Temple's inequality for a quadratic-plus-quartic potential on the half-line

(a) A particle on the half-line x > 0, with ψ(0) = 0, has H = −d²/dx² + V with V = x⁴/2 + 2x² (ħ²/2m = 1). E₀ is its lowest energy. Enclose E₀ from the mean and variance of H in simple states, with a proved bound on the next level.
(b) As in (a), with V = 4x⁴ + 2x².

Bounds are rounded outwards (lower ones down, upper ones up), and energy variances are rounded up. Gaps and percentages come from the rounded numbers as printed.

(a) Writing ψ = xf(x) makes f a radial function in 3 dimensions, with ∇²f = f″ + 2f′/x and weight x².

Let E₁ be the next level. The harmonic potential V₀ = 4x² has levels eₙ = 2(4n + 3). Since
  V − V₀ + 2 = x⁴/2 − 2x² + 2 = (1/2)(x² − 2)² ≥ 0
min–max gives E₁ ≥ 14 − 2 = 12.

If E₁ ≥ ρ, then (H − E₀)(H − ρ) ≥ 0, so a state of mean energy η < ρ and variance σ² gives Temple's bounds η − σ²/(ρ − η) ≤ E₀ ≤ η. Take ρ = 12.

For f = φ = e^(−9x²/10), (H − 27/5)f = (x⁴/2 − 31x²/25)φ. Averaging over the normalized φ², ⟨xⁿ⁺²⟩/⟨xⁿ⟩ = 5(n + 3)/18, so ⟨x²⟩ = 5/6, ⟨x⁴⟩ = 125/108, ⟨x⁶⟩ = 4375/1944 and ⟨x⁸⟩ = 21875/3888. Then
  (f, (H − 27/5)f) = ⟨x⁴/2 − 31x²/25⟩ = 125/216 − 31/30 = −491/1080
  ‖(H − 27/5)f‖² = ⟨x⁸/4 − 31x⁶/25 + 961x⁴/625⟩ = 21875/15552 − 5425/1944 + 961/540 = 10253/25920
so η = 27/5 − 491/1080 = 5341/1080 and σ² = 10253/25920 − (491/1080)² < 0.189. Thus E₀ ≥ 5341/1080 − 0.189/(12 − 5341/1080) > 4.9185.

So 4.9185 ≤ E₀ ≤ 4.9454, a gap of 0.55% of the zero-point energy. Numerically (uncertified) E₀ ≈ 4.93460. On the same scale the lower bound misses it by 0.33%, and the upper by 0.22%. By Eckart's inequality this state has a squared overlap of at least (ρ − η)/(ρ − E₀) ≥ (7619/1080)/(12 − 4.9185) ≥ 0.9962 with the true one.

(b) The harmonic potential V₀ = 9x² has levels eₙ = 3(4n + 3). Since
  V − V₀ + 25/8 = 4x⁴ − 7x² + 25/8 = 4(x² − 7/8)² + 1/16 ≥ 0
min–max gives E₁ ≥ 21 − 25/8 = 143/8.

Take ρ = 143/8.

For f = φ = e^(−3x²/2), (H − 9)f = (4x⁴ − 7x²)φ. Averaging over the normalized φ², ⟨xⁿ⁺²⟩/⟨xⁿ⟩ = (n + 3)/6, so ⟨x²⟩ = 1/2, ⟨x⁴⟩ = 5/12, ⟨x⁶⟩ = 35/72 and ⟨x⁸⟩ = 35/48. Then
  (f, (H − 9)f) = ⟨4x⁴ − 7x²⟩ = 5/3 − 7/2 = −11/6
  ‖(H − 9)f‖² = ⟨16x⁸ − 56x⁶ + 49x⁴⟩ = 35/3 − 245/9 + 245/12 = 175/36
so η = 9 − 11/6 = 43/6 and σ² = 175/36 − (11/6)² = 3/2. Thus E₀ ≥ 43/6 − (3/2)/(143/8 − 43/6) = 10835/1542 > 7.026.

So 7.026 ≤ E₀ ≤ 7.167, a gap of 2.0% of the zero-point energy. Numerically (uncertified) E₀ ≈ 7.1141. On the same scale the lower bound misses it by 1.2%, and the upper by 0.74%. By Eckart's inequality this state has a squared overlap of at least (ρ − η)/(ρ − E₀) ≥ (257/24)/(143/8 − 7.026) ≥ 0.987 with the true one.